Second-order bounds on the dipole moment μ_z of formyl fluoride

Formyl fluoride, CHFO, has the SMILES FC=O, whose order numbers its heavy atoms. It is held planar, with these (y, z) in Å: F1 (−0.53, −1.15), C2 (0.02, 0.08), O3 (−0.61, 1.08), H on C2 (1.12, −0.01). Ĥ is the Coulomb Hamiltonian of 14 electrons (10 more are frozen) in 10 orbitals: 6a′² 7a′² 8a′² 1a″² 9a′² 2a″² 10a′² of Hartree–Fock (RHF) in cc-pVDZ, and the lowest 3 of the 4 virtual combinations closest to the STO-3G space. Its rounded integrals define a finite-basis problem, not the continuum one. Energies are in Eh, with totals counted from E(RHF) = −212.762 Eh. The Fock levels are 6a′ −0.906 (39% on F1), 7a′ −0.785 (46% on F1), 8a′ −0.724 (59% on O3), 1a″ −0.721 (78% on F1), 9a′ −0.632 (56% on F1), 2a″ −0.551 (62% on O3), 10a′ −0.506 (75% on O3), 3a″ 0.222 (63% on C2), 11a′ 0.475 (54% on C2) and 12a′ 0.590 (52% on C2). Percentages are uncertified weights of orbitals on atoms and, below, of vectors in excitations i → a of the RHF determinant (only the largest are listed).

ψ is the lowest of 2528 ¹A′ states (in Cs), and A is the dipole moment μ_z, Σqz over all charges q, about the centre of nuclear charge (in D). Operators are projected on these states. Enclose ⟨A⟩ in ψ with a width quadratic in the error of the trial states φ: the normalized Møller–Plesset wavefunctions through a given order. A sharp floor under the second level may be used. Bounds are rounded outwards. Widths are taken from the printed bounds; other table entries, intermediate steps and diagnostics use unrounded values.

As exceptions, shares of the width and ratios quoted in the text come from the printed numbers. The bound s on the sine of φ's angle to ψ is rounded up.

The one-electron matrix of A has the rounded eigenvalues −6.11, −5.36, −5.18, −1.22, −0.69, −0.16, 1.09, 5.13, 5.22, 5.72, and the frozen electrons add −0.41. Filling the unrounded ones from either end with 7 pairs gives A₋ = −35.7 ≤ A ≤ A₊ = 29.8. The second ¹A′ level (63% 2a″ → 3a″), rounded down, is β = 0.355. A verified Cholesky factorization of Ĥ − β plus a rank-one term proves that only ψ lies below it (this step needs the whole matrix, and is not timed below). Let E and a be the means in φ, r = (Ĥ − E)φ, σ = ‖r‖ and f = (A − a)φ. By Temple and Eckart, the sine of φ's angle to ψ is at most s = σ/√(σ² + (β − E)²).

For x ⊥ φ, subtracting [Ĥ, |x⟩⟨φ| − |φ⟩⟨x|] from A leaves ⟨A⟩ unchanged since ψ is an eigenstate (the hypervirial theorem). In φ, the mean becomes a′ = a − 2⟨r, x⟩ and the spread ρ = ‖f − Kx‖, where K is Ĥ − E projected off φ. Splitting ψ along and across φ then puts ⟨A⟩ between a′ ∓ 2sρ + s²(A∓ − a′ ∓ 2σ‖x‖), and solving Kx ≈ f removes the term linear in s.

Order 4 has E = −0.0805 and σ = 0.02175, so s = 0.02175/√(0.02175² + 0.4355²) ≈ 0.0499. It has a = −0.504, ‖f‖ = 4.525 and ⟨r, f⟩ = 0.00318. On f, K has mean 0.76957 and root mean square 0.79282, so the best multiple is x = (0.76957/0.79282²) f = 1.22 f, with ρ = 4.525×√(1 − (0.76957/0.79282)²) ≈ 1.09. With x minimizing ρ among m vectors f, Kf, …:
m | ms | ρ | ‖x‖ | a′ | 2sρ | lower | upper
0 | – | 4.52 | 0 | −0.504 | 0.451 | −1.1 | 0.1
1 | 140 | 1.09 | 5.54 | −0.512 | 0.108 | −0.71 | −0.32
2 | 160 | 0.859 | 5.71 | −0.511 | 0.0857 | −0.69 | −0.34
4 | 180 | 0.439 | 6.11 | −0.510 | 0.0438 | −0.65 | −0.38
8 | 270 | 0.0937 | 6.38 | −0.509 | 0.00935 | −0.61 | −0.42
16 | 340 | 0.00202 | 6.40 | −0.509 | 0.000202 | −0.60 | −0.43
32 | 440 | 7.63×10⁻⁷ | 6.40 | −0.509 | 7.61×10⁻⁸ | −0.60 | −0.43

At m = 8 the bounds are −0.509 − 0.00935 − 0.00249×(35.19 + 0.28) and −0.509 + 0.00935 + 0.00249×(30.31 + 0.28). The two terms in ρ are then 9.8% of the width, against 75% at m = 0. The last x is 57% 2a″ → 3a″, 10% 10a′ → 11a′ and 9.7% 10a′ → 12a′, and its largest contributions to a′ − a are −0.0052 (10a′ → 12a′), −0.0039 (2a″ → 3a″) and 0.0038 (2a″² → 3a″²).

Diagonalization gives −0.509, from which these errors are counted. Each row uses the first m within 15% of its best width, and the last column divides its width by 0.198, the distance from RHF's −0.707 to the uncertified true −0.509 (A₋ or A₊ marks a bound no better than that):
φ | dimension | σ | s | error of a | of the last a′ | width at m = 0 | m used | lower | upper | relative width
RHF | 1 | 0.355 | 0.707 | −0.20 | 0.025 | 48 | 1 | −24 | 20 | 220
order 1 | 136 | 0.140 | 0.313 | −0.15 | 0.0090 | 13 | 4 | −4.5 | 3.0 | 38
order 2 | 1528 | 0.0654 | 0.150 | −0.022 | 0.00044 | 4.3 | 8 | −1.4 | 0.3 | 8.6
order 3 | 2528 | 0.0357 | 0.0819 | −0.0096 | 8.3×10⁻⁵ | 2.0 | 8 | −0.77 | −0.28 | 2.5
order 4 | 2528 | 0.0218 | 0.0499 | 0.0054 | −5.8×10⁻⁵ | 1.2 | 8 | −0.61 | −0.42 | 0.96
order 6 | 2528 | 0.0119 | 0.0274 | 0.0028 | −2.1×10⁻⁵ | 0.55 | 16 | −0.536 | −0.486 | 0.25
order 8 | 2528 | 0.00899 | 0.0207 | 0.00090 | −3.5×10⁻⁶ | 0.41 | 16 | −0.525 | −0.496 | 0.15

From order 1 to order 8, s falls 15-fold, the plain width 32-fold and the corrected one 260-fold. The RHF value, −0.70699, is first excluded by order 4, and order 8 proves that correlation in this space raises ⟨A⟩ by 0.181 to 0.211 D. ⟨A⟩ is negative, as order 3 is the first to prove. Of the uncertified shift, 0.198, changes of occupation (chiefly 2a″ −0.052, 10a′ −0.017, 3a″ +0.066, 11a′ +0.026 and 12a′ +0.024) supply 0.014. The other 0.184 is off-diagonal, A_pq times the density matrix, with its largest terms from 1a″–2a″ (2×3.05×0.0144 ≈ 0.088), 2a″–3a″ (2×2.42×0.0165 ≈ 0.080) and 10a′–12a′ (2×1.62×0.0210 ≈ 0.068).

Changing C2–O3 from 1.18 Å (moving its two sides rigidly), with new orbitals, order 8 gives:
C2–O3 | RHF | range | s | m | ρ | a′ | lower | upper
1.00 Å | 0.33 | [−34.3, 27.7] | 0.011 | 16 | 0.00077 | 0.3968 | 0.3926 | 0.4001
1.40 Å | −1.72 | [−39.6, 30.2] | 0.27 | 8 | 0.19 | −1.2 | −4.1 | 1.2
1.60 Å | −2.44 | [−43.4, 31.5] | 0.96 | 0 | 5.9 | −1 | A₋ | A₊
1.90 Å | −2.49 | [−46.4, 35.8] | 0.86 | 0 | 5.7 | −2 | −45 | A₊

So ⟨A⟩ has opposite signs at 1.00 Å and 1.18 Å.